A ring of 14 squares around 1/3 of a flux quantum

A B C D E
F ○ ○ G H
I ○ J K ·
L M N · ·

A flux f = 1/3 threads the hole ○, and the lettered unit squares are field-free, with Neumann walls. Bound the lowest eigenvalue λ₁ of the continuum magnetic Laplacian.

Bounds, including those on the difference between two levels, are rounded outwards (lower ones down, upper ones up). Gaps and that difference come from the printed bounds.

For an upper bound, let ψ have constant modulus, and let its phase change only across the strips from the hole to the outside: B, C, F, I and M of length 1; GH, JK and JN of length 2. They cross at right angles in J, and add like resistors, to Σ1/length = 13/2, so λ₁ ≤ (2π/3)²/(14×13/2) ≤ 0.0483.

From below, split ψ into its means on the squares and a remainder, which costs at least π². That gives 1/λ₁ ≤ 1/a + 1/π², where a is the lowest level of the squares' graph Laplacian, with the phase 2π/3 on LM. Less 0.0261, that matrix has these Gaussian pivots:

square | neighbours | diagonal | pivot
A | B F | 1.9739 | 1.974
B | A C | 1.9739 | 1.467
C | B D | 1.9739 | 1.292
D | C E G | 2.9739 | 2.200
E | D H | 1.9739 | 1.519
F | A I | 1.9739 | 1.158
G | D H K | 2.9739 | 2.362
H | E G | 1.9739 | 0.584
I | F L | 1.9739 | 1.067
J | K N | 1.9739 | 1.974
K | G J | 1.9739 | 0.481
L | I M | 1.9739 | 0.967
M | L N | 1.9739 | 0.940
N | J M | 1.9739 | 0.00097

All 14 are positive, so a > 0.0261 and λ₁ ≥ 0.0260. On Crouzeix–Raviart triangles of diameter h:

h | edges | Liu's bound | linear Ritz | gap/Ritz | time
1 | 97 | 0.0297 | 0.0374 | 21% | 9 ms
1/2 | 362 | 0.0315 | 0.0347 | 9.2% | 20 ms
1/4 | 1396 | 0.0323 | 0.0337 | 4.2% | 30 ms
1/8 | 5480 | 0.03273 | 0.03322 | 1.5% | 0.2 s

Given Liu's bound on a higher level, Lehmann–Goerisch with quartic elements encloses two.

f | graph bound | given | λ₁ | λ₂ | strips' bound
1/10 | 0.00238 | λ₃ ≥ 0.37 | 0.003032 to 0.003033 | 0.2327 to 0.2328 | π²/2275 ≤ 0.00434
1/5 | 0.00953 | λ₃ ≥ 0.42 | 0.01207 to 0.01208 | 0.1912 to 0.1913 | 4π²/2275 ≤ 0.0174
3/10 | 0.0211 | λ₃ ≥ 0.473 | 0.02686 to 0.02687 | 0.1502 to 0.1504 | 9π²/2275 ≤ 0.0391
1/3 | 0.0260 | λ₃ ≥ 0.489 | 0.03296 to 0.03297 | 0.1376 to 0.1377 | 4π²/819 ≤ 0.0483
2/5 | 0.0368 | λ₃ ≥ 0.517 | 0.04643 to 0.04644 | 0.1144 to 0.1145 | 16π²/2275 ≤ 0.0695
9/20 | 0.0451 | λ₃ ≥ 0.532 | 0.05643 to 0.05644 | 0.1003 to 0.1004 | 81π²/9100 ≤ 0.0879
1/2 | 0.0498 | λ₃ ≥ 0.537 | 0.06170 to 0.06171 | 0.09366 to 0.09367 | π²/91 ≤ 0.109

At f = 1/2 they avoid crossing by 0.0319 to 0.0320, and the lower quartic state has these probabilities, in percent and uncertified:

 1.9  4.4  8.3 11.8 13.5
 0.4    ○    ○ 12.3 13.5
 0.3    ○  9.4 11.3    ·
 1.7  4.0  7.2    ·    ·